Lattice gas on the edge-centred cubic lattice, with V₁, V₂, V₃′, ε_A and ε_B

The infinite edge-centred cubic lattice consists of the integer points (x, y, z) with no odd coordinate (type A) or one (type B), with metric R² = x² + y² + z². Each site has an occupation n = 0 or 1, and H = Σ V nᵢnⱼ, counting each pair once, with couplings labelled by symmetry class. A particle also costs ε_A on type A and ε_B on type B.

class | R² | example | pairs per site
1 | 1 | (0,0,0) to (1,0,0), A–B | 3/2
2 | 2 | (1,0,0) to (0,1,0), B–B | 3
3′ | 4 | (0,0,0) to (2,0,0), A–A | 3/4

Bound the least energy per site E₀ at each density θ from 0 to 1, for (V₁, V₂, V₃′, ε_A, ε_B) = (10, 5, 1, 9, 0), (5, 3, 1, 0, 5) and (4, 1, 1, 0, 2).

With spatial averages θ = ⟨n⟩ and P = ⟨nᵢnⱼ⟩, the energy per site is E = (3/2)V₁P₁ + 3V₂P₂ + (3/4)V₃′P₃′ + (1/4)ε_A θ_A + (3/4)ε_B θ_B. An inequality that holds in every state of a small cluster can be averaged over all the cluster's symmetry images. That makes it a linear constraint on these moments in any configuration, periodic or not. Below, a, b, c, … are the values on a cluster's sites, in order, and brackets give the classes of their pairs. Coexisting domains of two structures attain the chord between their points (θ, E). Kanamori's method proves a chord to be E₀ by writing E minus the chord as a sum of nonnegative terms. Overall θ = (θ_A + 3θ_B)/4.

For (10, 5, 1, 9, 0), E = (9/4)θ_A + 15P₁ + 15P₂ + (3/4)P₃′. A search of periodic cells suggests these structures, with moments (θ_A, θ_B, P₁, P₂, P₃′):
I: the empty lattice; (0, 0, 0, 0, 0); θ = 0, E = 0
II: particles only where z ≡ 1 mod 2 (4-site cell, space group P4/mmm); (0, 1/3, 0, 0, 0); θ = 1/4, E = 0
III: particles only where x + y ≡ 1 mod 2 (4-site cell, space group P4/mmm); (0, 2/3, 0, 1/3, 0); θ = 1/2, E = 5
IV: vacancies on type A and particles on type B; (0, 1, 0, 1, 0); θ = 3/4, E = 15
V: vacancies only where x + y + z ≡ 0 mod 4 (8-site cell, space group Fm-3m); (1/2, 1, 1/2, 1, 0); θ = 7/8, E = 189/8
VI: the full lattice; (1, 1, 1, 1, 1); θ = 1, E = 33

Chord I–II is exact, as E = (9/4)θ_A + 15P₁ + 15P₂ + (3/4)P₃′ ≥ 0.
On the tetrahedron a (0,0,0), b (1,0,0), c (0,1,0), d (0,0,1) [types ABBB; ab, ac, ad in class 1; bc, bd, cd in 2], the integer N = a+b+c+d has ⟨N⟩ = θ_A + 3θ_B and ⟨N²⟩ = θ_A + 3θ_B + 6P₁ + 6P₂, so (N−1)(N−2) ≥ 0 gives L₁ = 1 − θ_A − 3θ_B + 3P₁ + 3P₂ ≥ 0.
Chord II–III is exact, as E − (20θ − 5) = 5L₁ + (9/4)θ_A + (3/4)P₃′ ≥ 0.
On the sites of L₁, N = a+b+c+d has ⟨N⟩ = θ_A + 3θ_B and ⟨N²⟩ = θ_A + 3θ_B + 6P₁ + 6P₂, so (N−2)(N−3) ≥ 0 gives L₂ = 3 − 2θ_A − 6θ_B + 3P₁ + 3P₂ ≥ 0.
Chord III–IV is exact, as E − (40θ − 15) = 5L₂ + (9/4)θ_A + (3/4)P₃′ ≥ 0.
On (0,0,0), (1,0,0) [types AB; in class 1], L₃ = ⟨(1−a)(1−b)⟩ = 1 − θ_A − θ_B + P₁ ≥ 0.
On (1,0,0), (0,1,0) [types BB; in class 2], L₄ = ⟨(1−a)(1−b)⟩ = 1 − 2θ_B + P₂ ≥ 0.
Chord IV–V is exact, as E − (69θ − 147/4) = 15L₃ + 15L₄ + (27/4)(1 − θ_B) + (3/4)P₃′ ≥ 0.
On (0,0,0), (2,0,0) [types AA; in class 3′], L₅ = ⟨(1−a)(1−b)⟩ = 1 − 2θ_A + P₃′ ≥ 0.
Chord V–VI is exact, as E − (75θ − 42) = 15L₃ + 15L₄ + (3/4)L₅ + (45/4)(1 − θ_B) ≥ 0.

So at chemical potential μ the ground state has θ = 1/4 for 0 < μ < 20, θ = 1/2 for 20 < μ < 40, θ = 3/4 for 40 < μ < 69 and θ = 7/8 for 69 < μ < 75. A linear program at fixed θ also bounds E₀, starting from the range that the one-site moments leave each term alone (Fréchet's inequalities). The table gives its bound at the θ of II, III, IV and V as larger clusters are admitted, and the worst gap there, relative to the 255/64 by which IV beats a random arrangement with the same θ, which has E = 1215/64.

θ | 1/4 | 1/2 | 3/4 | 7/8 | gap
each term alone (Fréchet) | 0 | 9/8 | 15 | 189/8 | 97%
plus L on ≤ 4 sites | 0 | 5 | 15 | 189/8 | 0

For (5, 3, 1, 0, 5), E = (15/4)θ_B + (15/2)P₁ + 9P₂ + (3/4)P₃′. The candidates are:
I: θ = 0, E = 0
VII: particles only where x + y + z ≡ 0 mod 4 (8-site cell, space group Fm-3m); (1/2, 0, 0, 0, 0); θ = 1/8, E = 0
VIII: particles on type A and vacancies on type B; (1, 0, 0, 0, 1); θ = 1/4, E = 3/4
IX: particles only at (0,0,0), (1,0,0), (1,0,2), with periods (2,2,0), (2,0,2), (0,2,2) (8-site cell, space group I4/mmm); (1/2, 1/3, 1/6, 0, 0); θ = 3/8, E = 5/2
X: particles only where y + z ≡ 0 mod 2 (4-site cell, space group P4/mmm); (1, 1/3, 1/3, 0, 1); θ = 1/2, E = 9/2
XI: vacancies only where x ≡ 1 mod 2 (4-site cell, space group P4/mmm); (1, 2/3, 2/3, 1/3, 1); θ = 3/4, E = 45/4
VI: θ = 1, E = 21

Chord I–VII is exact, as E = (15/4)θ_B + (15/2)P₁ + 9P₂ + (3/4)P₃′ ≥ 0.
On the straight row a (0,0,0), b (1,0,0), c (2,0,0) [types ABA; ab, bc in 1; ac in 3′], (a+b+c−1)(a+b+c−2) ≥ 0 gives L₆ = 1 − 2θ_A − θ_B + 2P₁ + P₃′ ≥ 0.
Chord VII–VIII is exact, as E − (6θ − 3/4) = (3/4)L₆ + 6P₁ + 9P₂ ≥ 0.
Chord VIII–IX is exact, as E − (14θ − 11/4) = 2L₁ + (3/4)L₆ + 3P₂ ≥ 0.
On (1,0,0), (0,1,0), (0,0,1) [types BBB; all pairs in class 2], (a+b+c−1)(a+b+c−2) ≥ 0 gives L₇ = 1 − 3θ_B + 3P₂ ≥ 0.
Chord IX–X is exact, as E − (16θ − 7/2) = (5/2)L₁ + (3/4)L₅ + (1/4)L₇ + (3/4)P₂ ≥ 0.
Chord X–XI is exact, as E − (27θ − 9) = (5/2)L₂ + (7/8)L₅ + (1/2)L₇ + (1/8)(1 − P₃′) ≥ 0.
Chord XI–VI is exact, as E − (39θ − 18) = (15/2)L₃ + 9L₄ + (3/4)L₅ + (3/4)(1 − θ_A) ≥ 0.
So θ = 1/8 for 0 < μ < 6, θ = 1/4 for 6 < μ < 14, θ = 3/8 for 14 < μ < 16, θ = 1/2 for 16 < μ < 27 and θ = 3/4 for 27 < μ < 39. At θ = 1/2 the linear program's bound, with Fréchet's inequalities always kept, drops from 9/2 to 35/8 without L₇. No other single L matters there.

For (4, 1, 1, 0, 2), E = (3/2)θ_B + 6P₁ + 3P₂ + (3/4)P₃′. The candidates are:
I: θ = 0, E = 0
VII: θ = 1/8, E = 0
XII: particles only where 2x + y + z ≡ 0 mod 4 (8-site cell, space group P4/mmm); (1/2, 1/6, 0, 0, 1/6); θ = 1/4, E = 3/8
XIII: particles only at (0,0,0), (2,1,0), (1,2,0), (2,0,1), (0,2,1), (1,0,2), (0,1,2), with periods (2,2,2), (2,−2,2), (−2,2,2) (16-site cell, space group Im-3m); (1/4, 1/2, 0, 1/4, 0); θ = 7/16, E = 3/2
III: θ = 1/2, E = 2
IV: θ = 3/4, E = 9/2
V: θ = 7/8, E = 15/2
VI: θ = 1, E = 45/4

Chord I–VII is exact, as E = (3/2)θ_B + 6P₁ + 3P₂ + (3/4)P₃′ ≥ 0.
On a (0,0,0), b (1,0,0), c (2,0,0), d (0,1,0), e (2,1,0), f (0,2,0), g (2,2,0) [types ABABBAA], add these lines, whose means follow the arrows:
  −2(a + c) → −4θ_A
  −(d + e) − 2b → −4θ_B
  2(ab + ad + bc + ce) + df + eg → 10P₁
  2(bd + be) → 4P₂
  2ac + af + cg → 4P₃′
  ae + cd − (dg + ef) → 0, in a further class 4, with R² = 5
Over 2⁷ states the least sum is −2, so L₈ = 1 − 2θ_A − 2θ_B + 5P₁ + 2P₂ + 2P₃′ ≥ 0.
Chord VII–XII is exact, as E − (3θ − 3/8) = (3/8)L₈ + (33/8)P₁ + (9/4)P₂ ≥ 0.
Chord XII–XIII is exact, as E − (6θ − 9/8) = (3/4)L₁ + (3/8)L₈ + (15/8)P₁ ≥ 0.
On (0,0,0), (1,0,0), (0,1,0) [types ABB; ab, ac in 1; bc in 2], (a+b+c−1)(a+b+c−2) ≥ 0 gives L₉ = 1 − θ_A − 2θ_B + 2P₁ + P₂ ≥ 0.
Chord XIII–III is exact, as E − (8θ − 2) = (1/2)L₁ + (3/2)L₉ + (3/2)P₁ + (3/4)P₃′ ≥ 0.
Chord III–IV is exact, as E − (10θ − 3) = (1/2)L₂ + (3/2)L₉ + (3/2)P₁ + (3/4)P₃′ ≥ 0.
Chord IV–V is exact, as E − (24θ − 27/2) = 6L₃ + 3L₄ + (9/2)(1 − θ_B) + (3/4)P₃′ ≥ 0.
Chord V–VI is exact, as E − (30θ − 75/4) = 6L₃ + 3L₄ + (3/4)L₅ + 9(1 − θ_B) ≥ 0.
So θ = 1/8 for 0 < μ < 3, θ = 1/4 for 3 < μ < 6, θ = 7/16 for 6 < μ < 8, θ = 1/2 for 8 < μ < 10, θ = 3/4 for 10 < μ < 24 and θ = 7/8 for 24 < μ < 30.

The searches whose results were kept took 0.8 s.